A two-dimensional donor with Rashba coupling, in an in-plane Zeeman field

In effective atomic units, H = ½p² + 0.25(σ_xp_y − σ_yp_x) − 0.25σ_x − 1/r, with Pauli matrices σ. Enclose E, the second level with even parity under x → −x combined with σ_x, in the 2D continuum.

Bounds are rounded outwards (lower ones down, upper ones up). Gaps and percentages come from the printed numbers.

Without the attraction, H₀ has the lowest band ½p² − √((0.25p_y − 0.25)² + (0.25p_x)²). At its minimum the spin lies along the field, and the energy is E₀ = −0.25²/2 − 0.25 = −9/32. Below, a label (m, spin) stands for its normalized projection on the mirror sector, so that m = 0 with ↑ has the spinor (|↑⟩ + |↓⟩)/√2.

Giving 0.36p² to the attraction puts its second level in this sector, n = 3/2, at −(2/9)/0.72. Then the band of H₀ − 0.36p² starts at −0.25²/0.56 − 0.25 = −81/224. Together, E ≥ −0.6703.

To prove E ≥ ε, show that H − ε has at most one negative eigenvalue. For a share t of the kinetic energy, write H − ε = [t(p² + λ²)/2 − 1/r] + W. The bracket is diagonal in the Sturmians, which are Coulomb functions with the common exponent λ and ⟨1/r⟩ = 1. Its entries are tλn − 1, with n = radial nodes + |m| + ½, so only the first few are negative. If W ≥ 0, then W ≥ WP(PWP)⁻¹PW for any projector P (Aronszajn), and with P on a few Sturmians that leaves a finite matrix.

Now P takes all Sturmians with n ≤ N. The upper bound is Rayleigh–Ritz's in the same shells, with its own λ, and both are checked in interval arithmetic.
N | functions | λ | t | lower | upper | gap/binding | seconds, given λ
3/2 | 4 | 0.8 | 0.66 | −0.559 | −0.472 | 0.37 | 0.01
5/2 | 9 | 0.8 | 0.596 | −0.5186 | −0.5112 | 0.032 | 0.01
9/2 | 25 | 0.8 | 0.59 | −0.5155210 | −0.515492 | 1.2e-4 | 0.01
13/2 | 49 | 0.8 | 0.59 | −0.515512061 | −0.515511995 | 2.8e-7 | 0.02
The binding energy obeys 0.234261995 ≤ E₀ − E ≤ 0.234262061, and relative gaps use its lower end. The earlier lower bound falls short of the best upper one by 66% (shared kinetic energy).

Keeping only the lowest angular momenta, at N = 9/2 and the same λ, with t searched afresh:
max abs(m) | its weight in ψ at N = 13/2 (uncertified) | lower | upper
0 | 0.2697 | −0.72 | −0.472
1 | 0.6285 | −0.542 | −0.5122
2 | 0.0973 | −0.5168 | −0.51451
3 | 0.0044 | −0.515546 | −0.515457

The best Ritz function's moments (uncertified) are ⟨1/r⟩ ≈ 0.459, ⟨r⟩ ≈ 3.23, ⟨σ_xp_y − σ_yp_x⟩ ≈ −0.351 and ⟨σ_x⟩ ≈ 0.968.

Other levels, bounded the same way:
sector | level | lower | upper | level − E ≥ | ≤
odd mirror parity | 1 | −1.81881 | −1.81880 | −1.30330 | −1.30328
even mirror parity | 1 | −2.30723 | −2.30722 | −1.79172 | −1.79170

Varying the Zeeman field:
Zeeman field | E₀ | binding at least | at most
0 | −0.03125 | 0.28523 | 0.28525
0.125 | −5/32 | 0.24104 | 0.24107
0.25 | −9/32 | 0.23426 | 0.23427
0.5 | −0.53125 | 0.22971 | 0.22972
1 | −33/32 | 0.22670 | 0.22671